Onsager's bound for 22 line charges in a round harmonic trap

22 classical line charges (or point vortices) move in a plane: 10 of kind A (charge q = 2, stiffness s = 1), 10 of kind B (charge q = 3, stiffness s = 2) and 2 of kind C (charge q = 1, stiffness s = 8). A pair at distance r has the energy −qq′ ln r, and the trap gives each particle qsρ²/2, where ρ is its distance from the centre. A charge 10 of the same sign is fixed at the centre. Enclose the lowest energy E₀.

Bounds are rounded outwards (lower ones down, upper ones up). Percentage gaps come from the printed bounds.

Onsager's idea is to smear each charge over a disc of radius a. By Newton's theorem that can only lower the repulsions, and it adds the self-energy q²(1/8 − ½ ln a). The result is a charged fluid, whose energy is convex in its density, so it can't lie below the fluid's equilibrium.

The fluid. A layer that encloses the charge y balances at ρ² = y/s, and adds (y/2)(1 − ln(y/s)) per unit charge, whose integral is y²(3/8 − ¼ ln(y/s)). Stiffer kinds lie inside, with empty gaps between them.
kind | y | ρ | energy
C | 10 to 12 | 1.118 to 1.225 | 7.48
B | 12 to 42 | 2.449 to 4.583 | −670.63
A | 42 to 62 | 6.481 to 7.874 | −1537.86
The total is −2201.01.

Smearing also raises a particle's trap energy by (1/4)qsa². The two costs are least at a² = q/s, when the disc has the fluid's density, and then total q²(3/8 − ½ ln a). The table uses the unrounded a.
kind | a | cost each | cost in all
A | 1.4142 | 0.80685 | 8.07
B | 1.2247 | 2.4627 | 24.63
C | 0.3536 | 0.89486 | 1.79
Subtracting 34.49 gives E₀ ≥ −2235.50.

The best of 300 numerical descents gives −2235.50 ≤ E₀ ≤ −2229.19. Its particles lie at these ρ:
kind | fluid | crystal | 2a | median distance to the nearest particle of any kind
A | 6.48–7.87 | 10 at 7.14 | 2.83 | 3.90
B | 2.45–4.58 | 10 at 3.55–3.60 | 2.45 | 2.17
C | 1.12–1.22 | 2 at 1.15 | 0.71 | 2.30

Overlapping discs account for 0.5% of the gap (uncertified, from unrounded values): 10 BB pairs within 2.45, the closest at 2.17. The rest is the smeared crystal's energy above the fluid's. Relative to Σq² = 132, the gap is 4.8%. Other shapes, each at its best size, do no better:
smearing | lower bound | gap
hollow rings | −2241.9 | 9.6%
Gaussian clouds | −2238.05 | 6.7%
discs of one radius, 1.173 | −2240.1 | 8.3%